Traces of powers of H for nine Pauli strings on four qubits

Each site has a spin ½ with Pauli matrices X, Y, Z, and a string is a product of these. From symmetries and four moments of the spectrum, bound the lowest eigenvalue E₀ of
  (a) H = −3Z₂ + X₁Z₂ + Y₁Y₂ + 3Y₂X₃ + X₂Z₄ + 2X₁Z₂Z₃ − X₁Y₂Y₃ + X₁Y₂Y₄ + 2Z₁Y₃Y₄
  (b) H = −2Z₂ − 2X₁Z₂ + Y₁Y₂ + 4Y₂X₃ + 3X₂Z₄ − 3X₁Z₂Z₃ + 4X₁Y₂Y₃ + 3X₁Y₂Y₄ + 2Z₁Y₃Y₄

Bounds are rounded outwards (lower ones down, upper ones up). Percentages come from the rounded numbers as printed.

(a) Let τ be the trace divided by 16, which picks out the constant term. Then τ(H) = 0 and τ(H²) = 9 + 1 + 1 + 9 + 1 + 4 + 1 + 1 + 4 = 31. The commuting pairs give
  2(−3Z₂)(X₁Z₂) = −6X₁
  2(−3Z₂)(2X₁Z₂Z₃) = −12X₁Z₃
  2(−3Z₂)(2Z₁Y₃Y₄) = −12Z₁Z₂Y₃Y₄
  2(X₁Z₂)(Y₁Y₂) = 2Z₁X₂
  2(X₁Z₂)(2X₁Z₂Z₃) = 4Z₃
  2(Y₁Y₂)(3Y₂X₃) = 6Y₁X₃
  2(Y₁Y₂)(2X₁Z₂Z₃) = 4Z₁X₂Z₃
  2(3Y₂X₃)(2X₁Z₂Z₃) = 12X₁X₂Y₃
  2(3Y₂X₃)(X₁Y₂Y₄) = 6X₁X₃Y₄
  2(X₂Z₄)(X₁Y₂Y₄) = 2X₁Z₂X₄
  2(2X₁Z₂Z₃)(−X₁Y₂Y₃) = 4X₂X₃
  2(2X₁Z₂Z₃)(2Z₁Y₃Y₄) = −8Y₁Z₂X₃Y₄
  2(−X₁Y₂Y₃)(X₁Y₂Y₄) = −2Y₃Y₄
so H² = 31 − 6X₁ + 4X₂X₃ − 12X₁Z₃ + 12X₁X₂Y₃ − 12Z₁Z₂Y₃Y₄ + 2Z₁X₂ + 4Z₃ + 6Y₁X₃ + 4Z₁X₂Z₃ + 6X₁X₃Y₄ + 2X₁Z₂X₄ − 8Y₁Z₂X₃Y₄ − 2Y₃Y₄. Pairing equal strings, τ(H³) = 0 and τ(H⁴) = 31² + 6² + 4² + 12² + 12² + 12² + 2² + 4² + 6² + 4² + 6² + 2² + 8² + 2² = 1625.

By Samuelson's inequality, a value taken by a fraction w of a list is within √(variance·(1/w − 1)) of its mean. With w = 1/16, E₀ ≥ −√(31·15) = −√465 ≥ −21.5639.

The string X₁Y₂Z₃Z₄ anticommutes with every term, so −E₀ is a level of equal multiplicity, and E₀² fills at least 1/8 of the spectrum of H². For H², the variance is τ(H⁴) − τ(H²)². Here the mean is 31 and the variance is 1625 − 961 = 664. So E₀² ≤ 31 + √(664·7) = 31 + 2√1162, and E₀ ≥ −9.9588.

The best mixed state proportional to (H − b)² has as its energy the lower root of τ(H²)x² − τ(H³)x − τ(H²)². From 31x² − 961 = 0, E₀ ≤ −√31 ≤ −5.5677. To do better, take these blocks side by side (unnormalized, with Z = 1 on ↑):
  7|↑↑↑⟩ + 5i|↑↑↓⟩ + 2|↑↓↑⟩ − 2i|↑↓↓⟩ + (−7 − i)|↓↑↑⟩ + (−1 + 4i)|↓↑↓⟩ + (2 + i)|↓↓↑⟩ + (−1 + 2i)|↓↓↓⟩ on sites 1, 2 and 3, with ⟨X₂⟩ = −4/159, ⟨Z₂⟩ = 41/53, ⟨X₁Y₂⟩ = 32/159, ⟨X₁Z₂⟩ = −58/159, ⟨Y₁Y₂⟩ = −92/159, ⟨Z₁Y₃⟩ = 110/159, ⟨Y₂X₃⟩ = −32/53, ⟨X₁Y₂Y₃⟩ = 16/159, ⟨X₁Z₂Z₃⟩ = −154/159
  |↑⟩ − i|↓⟩ on site 4, with ⟨Y₄⟩ = −1, ⟨Z₄⟩ = 0
A term's mean is the product of its parts' means in the blocks. This gives ⟨H⟩ = −3·(41/53) − 58/159 − 92/159 + 3·(−32/53) + 2·(−154/159) − 16/159 + (32/159)·(−1) + 2·(110/159)·(−1) = −461/53 ≤ −8.6981.

Hence −9.9588 ≤ E₀ ≤ −8.6981, a gap of 14% of the trial energy's depth below the spectrum's mean (at 0). Numerically (uncertified) E₀ ≈ −8.8053, so the lower bound has 91% of the slack.

(b) Here τ(H²) = 4 + 4 + 1 + 16 + 9 + 9 + 16 + 9 + 4 = 72. The commuting pairs give
  2(−2Z₂)(−2X₁Z₂) = 8X₁
  2(−2Z₂)(−3X₁Z₂Z₃) = 12X₁Z₃
  2(−2Z₂)(2Z₁Y₃Y₄) = −8Z₁Z₂Y₃Y₄
  2(−2X₁Z₂)(Y₁Y₂) = −4Z₁X₂
  2(−2X₁Z₂)(−3X₁Z₂Z₃) = 12Z₃
  2(Y₁Y₂)(4Y₂X₃) = 8Y₁X₃
  2(Y₁Y₂)(−3X₁Z₂Z₃) = −6Z₁X₂Z₃
  2(4Y₂X₃)(−3X₁Z₂Z₃) = −24X₁X₂Y₃
  2(4Y₂X₃)(3X₁Y₂Y₄) = 24X₁X₃Y₄
  2(3X₂Z₄)(3X₁Y₂Y₄) = 18X₁Z₂X₄
  2(−3X₁Z₂Z₃)(4X₁Y₂Y₃) = 24X₂X₃
  2(−3X₁Z₂Z₃)(2Z₁Y₃Y₄) = 12Y₁Z₂X₃Y₄
  2(4X₁Y₂Y₃)(3X₁Y₂Y₄) = 24Y₃Y₄
so H² = 72 + 8X₁ + 24X₂X₃ + 12X₁Z₃ − 24X₁X₂Y₃ − 8Z₁Z₂Y₃Y₄ − 4Z₁X₂ + 12Z₃ + 8Y₁X₃ − 6Z₁X₂Z₃ + 24X₁X₃Y₄ + 18X₁Z₂X₄ + 12Y₁Z₂X₃Y₄ + 24Y₃Y₄. Pairing equal strings, τ(H³) = 0 and τ(H⁴) = 72² + 8² + 24² + 12² + 24² + 8² + 4² + 12² + 8² + 6² + 24² + 18² + 12² + 24² = 8488.

With w = 1/16, E₀ ≥ −√(72·15) = −6√30 ≥ −32.8634.

The string X₁Y₂Z₃Z₄ anticommutes with every term, so E₀² fills at least 1/8 of the spectrum of H². Here the mean is 72 and the variance is 8488 − 5184 = 3304. So E₀² ≤ 72 + √(3304·7) = 72 + 14√118, and E₀ ≥ −14.9693.

From 72x² − 5184 = 0, E₀ ≤ −6√2 ≤ −8.4852. To do better, take these blocks side by side:
  (6 + i)|↑↑↑⟩ + (1 − 2i)|↑↑↓⟩ + (−2 − 3i)|↑↓↑⟩ + (3 − 2i)|↑↓↓⟩ + 7|↓↑↑⟩ + (1 + 5i)|↓↑↓⟩ + 2|↓↓↑⟩ + (1 − 2i)|↓↓↓⟩ on sites 1, 2 and 3, with ⟨X₂⟩ = −3/76, ⟨Z₂⟩ = 41/76, ⟨X₁Y₂⟩ = ⟨X₁Y₂Y₃⟩ = −10/19, ⟨X₁Z₂⟩ = 15/38, ⟨Y₁Y₂⟩ = −1/2, ⟨Z₁Y₃⟩ = −31/76, ⟨Y₂X₃⟩ = −23/38, ⟨X₁Z₂Z₃⟩ = 31/38
  −i|↑⟩ + |↓⟩ on site 4, with ⟨Y₄⟩ = 1, ⟨Z₄⟩ = 0
This gives ⟨H⟩ = −2·(41/76) − 2·(15/38) − 1/2 + 4·(−23/38) − 3·(31/38) + 4·(−10/19) + 3·(−10/19) + 2·(−31/76) = −223/19 ≤ −11.7368.

Hence −14.9693 ≤ E₀ ≤ −11.7368, a gap of 28% of the trial energy's depth below the spectrum's mean (at 0). Numerically E₀ ≈ −12.4484, so the lower bound has 78% of the slack.